Ground-state bootstrap of a loop of four Josephson junctions

Superconducting islands 1, 2 and 3 and the ground, 0, are joined by the junctions 1–0, 1–2 (area 0.75), 2–3 (flux phase π) and 3–0. A junction of the default area, 1, has capacitance C and Josephson energy 4, in units of e²/2C. H = 4nᵀc⁻¹n + V, where c is the capacitance matrix in units of C, nⱼ = −i ∂/∂φⱼ counts Cooper pairs, with no cut-off, and
  V = −4 cos φ₁ − 4 cos φ₃ − 3 cos(φ₁ − φ₂) + 4 cos(φ₂ − φ₃).
Bound the ground energy E₀ on both sides.

Bounds, including derived ones, are rounded outwards (lower ones down, upper ones up). Gaps and growth factors come from the printed numbers.

Here c = [1.75, −0.75, 0; −0.75, 1.75, −1; 0, −1, 2], so the charging energy is (40n₁² + 48n₁n₂ + 24n₁n₃ + 56n₂² + 56n₂n₃ + 40n₃²)/13. The ground state is invariant under (φ₁, φ₂, φ₃) → (−φ₁, −φ₂, −φ₃). For an angle θ, write i[H, θ] = 2κm with [θ, m] = i, and V′ = i[m, V]. The stationarity of m sin tθ is the recursion 2κt⟨m cos tθ m⟩ = ⟨V′ sin tθ⟩ − ½κt³⟨cos tθ⟩. For instance, at t = 1:
  θ = φ₁: κ = 40/13, m = n₁ + 0.6n₂ + 0.3n₃, V′ = 4 sin φ₁ + 1.2 sin φ₃ + 1.2 sin(φ₁ − φ₂) − 1.2 sin(φ₂ − φ₃)
    ⟨m cos θ m⟩ = (130 − 100⟨cos φ₁⟩ + 39⟨cos φ₂⟩ − 130⟨cos 2φ₁⟩ − 39⟨cos(φ₁ + φ₃)⟩ + 39⟨cos(φ₁ − φ₃)⟩ − 39⟨cos(2φ₁ − φ₂)⟩ + 39⟨cos(φ₁ + φ₂ − φ₃)⟩ − 39⟨cos(φ₁ − φ₂ + φ₃)⟩)/400
  θ = φ₁ − φ₂: κ = 48/13, m = (n₁ − 2n₂ − n₃)/3, V′ = (4 sin φ₁ − 4 sin φ₃ + 9 sin(φ₁ − φ₂) + 4 sin(φ₂ − φ₃))/3
    ⟨m cos θ m⟩ = (117 + 52⟨cos φ₂⟩ − 52⟨cos(φ₁ − φ₃)⟩ − 144⟨cos(φ₁ − φ₂)⟩ − 52⟨cos(2φ₁ − φ₂)⟩ + 52⟨cos(φ₁ − φ₂ + φ₃)⟩ − 52⟨cos(φ₁ − φ₂ − φ₃)⟩ − 117⟨cos(2φ₁ − 2φ₂)⟩ + 52⟨cos(φ₁ − 2φ₂ + φ₃)⟩)/576

For a real periodic F, H is the local energy ε = (H exp F)/exp F plus a positive form in the operators ∂ⱼ − ∂ⱼF. Take
  F = 0.6 cos φ₁ + 0.6 cos φ₃ + 0.4 cos(φ₁ − φ₂) − 0.6 cos(φ₂ − φ₃)
  ∂₁F = −0.6 sin φ₁ − 0.4 sin(φ₁ − φ₂)
  ∂₂F = 0.4 sin(φ₁ − φ₂) + 0.6 sin(φ₂ − φ₃)
  ∂₃F = −0.6 sin φ₃ − 0.6 sin(φ₂ − φ₃)
  ε = (−636 − 700 cos φ₁ + 12 cos φ₂ − 700 cos φ₃ + 180 cos 2φ₁ + 108 cos(φ₁ + φ₃) − 12 cos(φ₁ − φ₃) − 495 cos(φ₁ − φ₂) + 700 cos(φ₂ − φ₃) + 180 cos 2φ₃ + 96 cos(2φ₁ − φ₂) − 108 cos(φ₁ + φ₂ − φ₃) + 12 cos(φ₁ − φ₂ + φ₃) + 96 cos(φ₁ − φ₂ − φ₃) − 108 cos(φ₂ − 2φ₃) + 96 cos(2φ₁ − 2φ₂) − 96 cos(φ₁ − 2φ₂ + φ₃) + 180 cos(2φ₂ − 2φ₃))/325
A sum of squares proves ε ≥ −6, so E₀ ≥ −6. With more harmonics,
  F = 0.76 cos φ₁ + 0.6 cos φ₃ − 0.04 cos 2φ₁ + 0.41 cos(φ₁ − φ₂) − 0.76 cos(φ₂ − φ₃) − 0.04 cos(2φ₂ − 2φ₃)
  ε = (−43243 − 23960 cos φ₁ + 608 cos φ₂ − 35000 cos φ₃ + 6440 cos 2φ₁ + 656 cos(φ₁ + φ₂) + 6840 cos(φ₁ + φ₃) − 608 cos(φ₁ − φ₃) − 24150 cos(φ₁ − φ₂) + 23960 cos(φ₂ − φ₃) + 9000 cos 2φ₃ − 3040 cos 3φ₁ − 720 cos(2φ₁ + φ₃) + 720 cos(2φ₁ − φ₃) + 6232 cos(2φ₁ − φ₂) − 8664 cos(φ₁ + φ₂ − φ₃) + 3744 cos(φ₁ − φ₂ + φ₃) + 4920 cos(φ₁ − φ₂ − φ₃) + 720 cos(2φ₂ − φ₃) − 6840 cos(φ₂ − 2φ₃) + 160 cos 4φ₁ − 656 cos(3φ₁ − φ₂) + 912 cos(2φ₁ + φ₂ − φ₃) − 912 cos(2φ₁ − φ₂ + φ₃) + 5043 cos(2φ₁ − 2φ₂) + 656 cos(φ₁ + φ₂ − 2φ₃) − 6232 cos(φ₁ − 2φ₂ + φ₃) + 6440 cos(2φ₂ − 2φ₃) − 912 cos(φ₁ + 2φ₂ − 2φ₃) + 912 cos(φ₁ − 2φ₂ + 2φ₃) − 720 cos(2φ₂ − 3φ₃) + 96 cos(2φ₁ + 2φ₂ − 2φ₃) − 96 cos(2φ₁ − 2φ₂ + 2φ₃) − 656 cos(φ₁ − 3φ₂ + 2φ₃) + 3040 cos(3φ₂ − 3φ₃) + 160 cos(4φ₂ − 4φ₃))/16250
Now ε ≥ −5.59, so E₀ ≥ −5.59.

At level L, an operator O combines products of up to L of V's exponentials, and of up to L − 1 with one nⱼ. Every state has ⟨O†O⟩ ≥ 0, and the ground state is stationary and has ⟨O†[H, O]⟩ ≥ 0 too. The least and greatest ⟨H⟩ that they allow bound E₀, by exactly checked semidefinite duals. The gap is from the lower bound to the best trial energy, relative to the energy gained from V, −E₀ ≈ 4.89.

L | operators | lower, from ⟨O†O⟩ alone | lower | upper | gap | seconds
1 | 12 | −6.01 | −5.56 | none | 0.14 | 0.09
2 | 62 | −4.979 | −4.913 | −2.91 | 0.0041 | 7

Trial states give E₀ ≤ −3.58 (a product state) and E₀ ≤ −4.893 (all |nⱼ| ≤ 9). The bootstrap's upper bound can't pass about −4.41, the ground energy with n shifted by (0.5, 0.5, 0), whose commutators are the same. With constraints left out at level 2:

restriction | lower | distance from the best trial energy grows by
no exponential multiplies an nⱼ | −5.03 | ×6.9
⟨O†[H, O]⟩ ≥ 0 only at level 1, stationarity kept | −4.975 | ×4.1
no product of two exponentials | −5.06 | ×8.4
no new operator uses φ₁ | −5.03 | ×6.9
no new operator uses φ₂ − φ₃ | −5.03 | ×6.9

The constraints bound other means too. The last two columns are uncertified.

mean of | certified at level 2, with ⟨H⟩ ≤ the trial energy | an optimum of ⟨O†O⟩ ≥ 0 at level 1 | product state
cos φ₁ | [0.492, 0.582] | 0.57 | 0.63
cos(φ₁ − φ₂) | [0.135, 0.235] | 0.34 | −0.13
cos(φ₂ − φ₃) | [−0.582, −0.492] | −0.57 | −0.14
cos φ₃ | [0.492, 0.582] | 0.57 | 0.71
n₁² | [0.229, 0.300] | 0.24 | 0.26
n₁n₂ | [−0.070, −0.035] | −0.072 | 0 within 10⁻⁴
n₃² | [0.386, 0.472] | 0.34 | 0.35

O = −sin φ₁ + sin φ₃ + 0.9 sin(φ₁ − φ₂) − sin(φ₂ − φ₃) has zero mean, ⟨O[H, O]⟩ ≤ 5.355 and ⟨O²⟩ ≥ 3.078, so E₁ − E₀ ≤ 1.740 (diagonalization gives 1.398). With a flux phase of 0 on junction 2–3 instead, level 2 and a trial state put E₀ in [−7.210, −7.177], lower by at least 2.26. Second-order perturbation theory gives −9.02, which is provably too low. The harmonic approximation min V + ½Σω, with min V ≈ −10.693 and ω ≈ 4.34, 4.94, 4.94, gives −3.583, which is provably too high.